Weighted clusters for the spin-1 bilinear-biquadratic model on a bond-depleted triangular lattice, J = (1, 1, 1), b = −2

Spins 1 sit on an infinite triangular lattice with 1/4 of its bonds removed. Its 2D cell has four sites (A1, A2, B1, B2), and B1(0,−1) is B1 shifted by (0,−1) cells. Each cell's nine bonds form three symmetry classes:
class 1, J₁ = 1: A1–A2 (making dimers)
class 2, J₂ = 1: A1–B1, A1–B2, A2–B1, A2–B2 (making squares)
class 3, J₃ = 1: A1–B1(0,−1), A1–B2(−1,1), A2–B1(1,−1), A2–B2(0,1) (making squares)
H = Σ J [Sᵢ·Sⱼ + b (Sᵢ·Sⱼ)²] counts each bond once, with b = −2 and ħ = 1. Bound the ground-state energy per site, e.

Bounds are rounded outwards (lower ones down, upper ones up). Unless stated otherwise, gaps and percentages come from the printed numbers.

Let c₁, c₂, c₃ be the means of ⟨S·S⟩ over each class and q₁, q₂, q₃ those of ⟨(S·S)²⟩ over each class. Then e = 0.25 c₁ + c₂ + c₃ − 0.5 q₁ − 2q₂ − 2q₃. One bond has S·S = −2, −1, 1 at total spin 0, 1, 2, with levels −10, −3, −1. Term by term, e ≥ −(9/4) × 10 = −22.5000.

Any state bounds e from above. These repeat a unit along the given cell vectors, perhaps with commuting or disjoint gates on top, so that interval arithmetic can evaluate them on the infinite lattice.
optimized unit | repeated by | e ≤
four unentangled spins | (1,0) (0,1) | −10.25 + 10⁻⁶
one 8-site cluster | (1,1) (1,−1) | −11.2278
one 8-site cluster joined by two 3-site and one 2-site gate | (1,1) (1,−1) | −11.5467

For Anderson's cluster bound, spread one cell's total couplings, 1 for c₁, 4 for c₂, 4 for c₃, −2 for q₁, −8 for q₂ and −8 for q₃, over the matching terms in a cluster, to make an operator W. Averaged over its symmetry copies, ⟨W⟩ = 4e in the ground state, so e ≥ λ/4 for its lowest eigenvalue λ. The weights can be tuned, and other terms added with weights that cancel over equivalent places, since neither changes that average. These are five of 38 clusters tried with tuned weights, each the best trade-off of bound and simplicity in its size range, except IV, picked as a weaker contrast:
I, B1 with its four neighbours: B1, A1, A2, A1(0,1), A2(−1,1)
II, A1 with its five neighbours: A1, A2, B1, B2, B1(0,−1), B2(−1,1)
III, a class-1 bond with its six neighbours: A1, A2, B1, B2, B1(0,−1), B2(0,1), B1(1,−1), B2(−1,1)
IV, a class-3 square with four of its ten neighbours: A1, B1(0,−1), A2(−1,0), B2(−1,1), A1(0,−1), A2(0,−1), A1(−1,1), A2(−1,1)
V, B1 with its four neighbours and five further sites: B1, A1, A2, B2, A1(0,1), A2(−1,1), B2(0,1), B2(−1,1), B1(0,−1), B1(1,−1)

The table has certified lower bounds on e, with the number of free weights in brackets. The gap is from a row's best bound to the best trial state's energy, relative to 5.5467, that state's depth below the infinite-temperature energy −6.
cluster | sites | bonds by class | equal weights | tuned weights | added pair terms | added four-site terms | gap | seconds
I | 5 | 1+2+2 | −13.0356 | none free | none free | none free | 27% | <0.1
II | 6 | 1+4+2 | −13.4405 | −12.6111 (2) | none free | none free | 19% | 0.2
III | 8 | 1+4+4 | −12.5471 | none free | none free | none free | 18% | 0.1
IV | 8 | 2+4+4 | −13.0081 | none free | none free | none free | 26% | 0.1
V | 10 | 1+6+6 | −12.9596 | −12.3626 (8) | −12.3135 (16) | not run | 14% | 37
On V, tuned weights close 42% of the gap from −12.9596 and added pair terms 3.5%. The 6 sites of II beat the 8 of IV by 0.397.

Number the sites of V from 1 to 10. Each row's terms share its weight evenly.
for | terms | equal weight | mean in a ground state of that W | tuned weight
c₁ | 2–3 | 1 | 0.125 | 1
c₂ | 1–2, 1–3 | 4/3 | −0.730 | 4.4
c₂ | 2–4, 3–4 | 4/3 | −0.875 | 1
c₂ | 5–7, 6–8 | 4/3 | −1.589 | −1.4
c₃ | 1–5, 1–6 | 4/3 | −0.958 | 1
c₃ | 2–8, 3–7 | 4/3 | −0.794 | 2.2
c₃ | 2–9, 3–10 | 4/3 | −1.169 | 0.8
q₁ | 2–3 | −2 | 1.615 | −2
q₂ | 1–2, 1–3 | −8/3 | 2.175 | −4.5
q₂ | 2–4, 3–4 | −8/3 | 2.436 | −2.2
q₂ | 5–7, 6–8 | −8/3 | 3.288 | −1.3
q₃ | 1–5, 1–6 | −8/3 | 2.379 | −4
q₃ | 2–8, 3–7 | −8/3 | 2.205 | −1.5
q₃ | 2–9, 3–10 | −8/3 | 2.736 | −2.5
Equal weights let q₂ be 2.175 on 1–2 but 3.288 on the equivalent 5–7. Tuning gives these two terms the weights −2.3 and −0.65, and both means become 2.360 in a mixture of the tuned W's lowest states. For total Sᶻ = 0, 1, 2, 3, 4, W's lowest levels are −49.4510, −49.4510, −49.4510, −48.4151, −48.3419, and no other sector goes below the least of them. With these rounded weights, interval Cholesky factorization proves W ≥ −49.4510, so e ≥ −12.3628. The table's −12.3626 comes from a separate certificate, with the weights tuned to seven decimals.

That optimum still tells apart operators that the lattice makes equivalent. Added terms equalize the sets (a), (b) and (c) in turn, each the best of up to four tried, using three of the eight further free weights.
set | added terms | mean just before its turn | weight
(a) | S·S on 1–7, 1–8 | 0.629 | −1.1
(a) | S·S on 4–9, 4–10 | 0.737 | 1.1
(b) | S·S on 1–9, 1–10 | 0.596 | −1.4
(b) | S·S on 4–7, 4–8 | 0.696 | 1.4
(c) | (S·S)² on 1–9, 1–10 | 1.254 | −0.9
(c) | (S·S)² on 4–7, 4–8 | 1.324 | 0.9
The 14 earlier weights are now 1, 2.6, 2.8, −1.4, 1, 1.3, 1.7, −2, −5.8, −0.9, −1.3, −4.1, −2.1, −1.8. With this rounding, W ≥ −49.2745, so e ≥ −12.3187, a gain of 0.0441. With unrounded weights, the three steps bring 44%, 33% and 23% of the gain. The table's −12.3135 comes from a separate certificate, with all 16 free weights tuned to seven decimals.

The best lower bound is the table's entry for V with added pair terms, whose certificate isn't printed. So −12.3135 ≤ e ≤ −11.5467, which is 1.2967 to 2.0635 below the unentangled state's −10.25. Diagonalizing 12 sites with periods (1,1) (1,−2) gives an uncertified −12.2000.
uncertified mean | optimum of cluster V | best trial state | difference × coefficient in e
c₁ | 0.3736 | 0.7385 | 0.0912
c₂ | −0.9229 | −1.0803 | −0.1574
c₃ | −1.0662 | −0.9546 | 0.1116
q₁ | 1.4332 | 1.1562 | 0.1385
q₂ | 2.3562 | 2.3836 | −0.0548
q₃ | 2.4944 | 2.1756 | 0.6376
The last column adds up to 0.7667, which differs from cluster V's gap of 0.7668 owing to rounding.

Reusing cluster III, without added terms, at other values of b gives these bounds, beside some of its uncertified means:
b | e ≥ | q₁ | q₂ | q₃
−3.5 | −20.4762 | 1.44 | 2.39 | 2.55
−3 | −17.8272 | 1.41 | 2.38 | 2.56
−2.5 | −15.1833 | 1.38 | 2.38 | 2.56
−1.5 | −9.9234 | 1.28 | 2.34 | 2.56
−1 | −7.3214 | 1.21 | 2.31 | 2.56
0 | −2.2958 | 1.07 | 2.10 | 2.40
Used as a trial state at another b, the original ground state has energy e + (0.25 q₁ + q₂ + q₃)(b + 2), which can't be below that row's bound. Since e ≤ −11.5467, b = 0 gives 0.25 q₁ + q₂ + q₃ ≥ (−2.2958 + 11.5467)/2 ≥ 4.625 and b = −3.5 gives 0.25 q₁ + q₂ + q₃ ≤ (−20.4762 + 11.5467)/(−1.5) ≤ 5.953.